Cutting nonacene into fragments: lower bounds in the Hubbard model

The molecule is C₃₈H₂₂, with the SMILES c1ccc2cc3cc4cc5cc6cc7cc8cc9ccccc9cc8cc7cc6cc5cc4cc3cc2c1. Its 38 carbons, numbered in that order, have one π orbital each, and the 46 bonds are 1–2–…–38, 1–38, 4–37, 6–35, 8–33, 10–31, 12–29, 14–27, 16–25 and 18–23. The Hamiltonian is H = −t Σ hᵢⱼ + U Σ nᵢ↑nᵢ↓, where hᵢⱼ = Σσ (c†ᵢσ cⱼσ + h.c.) hops along a bond. Here t = 1 and U = 6, so energies are in units of t.

We bound E₀, the lowest energy of this finite lattice model with 38 π electrons, using interacting pieces of at most six atoms.

Bounds are rounded outwards (lower ones down, upper ones up, after a tiny safety margin that can shift even round values). Gaps and percentages come from the printed numbers.

From above, the best determinant found, which breaks spin symmetry with |n↑ − n↓| up to 0.89, gives −14.726 and a matrix-product state of bond dimension 300 gives E₀ ≤ −18.312, with a hopping energy of −33.9. For a lower bound, put xᵢ = nᵢ − 1 and qᵢ = xᵢ²/2. Since Σxᵢ = 0, the on-site terms equal 6Σqᵢ. If H is cut into pieces, E₀ is at least the sum of their lowest eigenvalues, each taken over all electron numbers N and spins S (Anderson's bound).

Start with the hexagons. Each term is shared equally among those of the nine pieces that contain it. Like pieces share a row.

piece | how many | N, S | energy ≥
−(h₁₂ + h₁,₃₈ + h₂₃ + h₃₄ + h₃₇,₃₈) − (1/2)h₄,₃₇ + 6(q₁ + q₂ + q₃ + q₃₈) + 3(q₄ + q₃₇) | 2 | 6, 0 | −2.7269
−(h₄₅ + h₅₆ + h₃₅,₃₆ + h₃₆,₃₇) − (1/2)(h₄,₃₇ + h₆,₃₅) + 3(q₄ + q₆ + q₃₅ + q₃₇) + 6(q₅ + q₃₆) | 7 | 6, 0 | −2.7331

So E₀ ≥ −2×2.7269 − 7×2.7331 = −24.5855. The pieces' ground states disagree: ⟨h₄,₃₇⟩ is 0.57 in {1, 2, 3, 4, 37, 38} but 0.77 in {4, 5, 6, 35, 36, 37} (the symmetry-averaged trial state has 0.69). Moving a little of a term to the piece where it contributes the higher energy raises the sum.

The next table tunes the shares, then adds a free-electron piece that spans the whole graph (its minimum is −Σ|one-electron levels|), and then lets overlapping pieces trade terms Sᵢ·Sⱼ, xᵢxⱼ and longer hops that cancel in the sum.

pieces | how many | atoms in each | equal | tuned | free piece | trades | gap/hopping energy | seconds
bonds | 46 | 2 | −51.37 | −51.23 | −41.80 | −41.80 | 69% | 2.6
stars (an atom and its neighbours) | 38 | 3–4 | −29.15 | −23.57 | −23.57 | −23.30 | 15% | 5.3
connected triples | 70 | 3 | −32.75 | −28.66 | −28.66 | −28.63 | 30% | 7.8
hexagons | 9 | 6 | −24.59 | −24.57 | −24.57 | −24.56 | 18% | 12
connected sets of four | 118 | 4 | −31.47 | −23.19 | −23.19 | −22.11 | 11% | 58
bonds with all their neighbours | 46 | 4–6 | −27.67 | −21.75 | −21.75 | −21.09 | 8.2% | 71

For the bonds with all their neighbours, the three steps remove 63%, 0% and 7% of the equal shares' gap. The stars end above the hexagons, although the latter have up to six atoms.

Here is a whole certificate on the bonds with all their neighbours, with the shares from the column “tuned” rounded. 10 pieces are left with no terms. Copies are images under the symmetries of H. A piece's slack is its mean in the symmetry-averaged trial state less its bound.

piece | copies | N, S | energy ≥ | slack
−h₁₂ − 0.55(h₁,₃₈ + h₂₃) + 5.55(q₁ + q₂) + 0.5(q₃ + q₃₈) | 2 | 4, 0 | −1.075 | 0.120
−0.45(h₁,₃₈ + h₄,₃₇) − 0.65h₃₆,₃₇ − 0.95h₃₇,₃₈ + 0.45q₁ − 0.1q₄ + 1.15q₃₆ + 5.7q₃₇ + 5.45q₃₈ | 4 | 4, 0 or 6, 0 | −1.154 | 0.176
−0.05(h₃₄ + h₄₅ + h₄,₃₇) + 0.05q₃ + 0.3q₄ + 0.25q₅ | 4 | 4, 1 | −0.092 | 0.027
0.05(q₄ + q₃₇) | 2 | 2, 0 or 2, 1 | −0.001 | 0.009
−0.3h₄₅ − 0.85h₅₆ − 0.55h₆₇ − 0.4h₆,₃₅ + 0.05(q₄ + q₃₅) + 4.35q₅ + 4.55q₆ + 0.9q₇ | 4 | 5, 1/2 | −1.015 | 0.171
−0.15h₅₆ − 0.25h₆₇ − 0.1(h₆,₃₅ + h₇₈) + 0.25q₅ + 1.4q₆ + 1.25q₇ − 0.05q₈ + 0.05q₃₅ | 4 | 5, 1/2 | −0.288 | 0.052
−0.2h₆₇ − 0.65h₇₈ − 0.45h₈₉ − 0.3h₈,₃₃ − 0.05q₆ + 3.45q₇ + 3.75q₈ + 0.7q₉ + 0.15q₃₃ | 4 | 5, 1/2 | −0.735 | 0.125
−0.25h₇₈ − 0.35h₈₉ − 0.2h₈,₃₃ − 0.1h₉,₁₀ + 0.4q₇ + 2.1q₈ + 1.9q₉ − 0.05q₁₀ + 0.1q₃₃ | 4 | 5, 1/2 | −0.414 | 0.071
−0.2h₈₉ − 0.6h₉,₁₀ − 0.4h₁₀,₁₁ − 0.25h₁₀,₃₁ − 0.05q₈ + 2.9q₉ + 3.2q₁₀ + 0.6q₁₁ + 0.15q₃₁ | 4 | 5, 1/2 | −0.708 | 0.123
−0.3h₉,₁₀ − 0.45h₁₀,₁₁ − 0.25h₁₀,₃₁ − 0.15h₁₁,₁₂ + 0.5q₉ + 2.65q₁₀ + 2.4q₁₁ − 0.05q₁₂ + 0.1q₃₁ | 4 | 5, 1/2 | −0.536 | 0.091

So E₀ ≥ −2×1.075 − 4×1.154 − 4×0.092 − 2×0.001 − 4×1.015 − 4×0.288 − 4×0.735 − 4×0.414 − 4×0.708 − 4×0.536 = −21.920. The slacks of all copies add up to 3.602, which is this certificate's gap up to rounding, and 20% of that lies in the piece on {1, 4, 36, 37, 38} and its images. The best entry in the table of all the cuts gives −21.09 ≤ E₀ ≤ −18.312.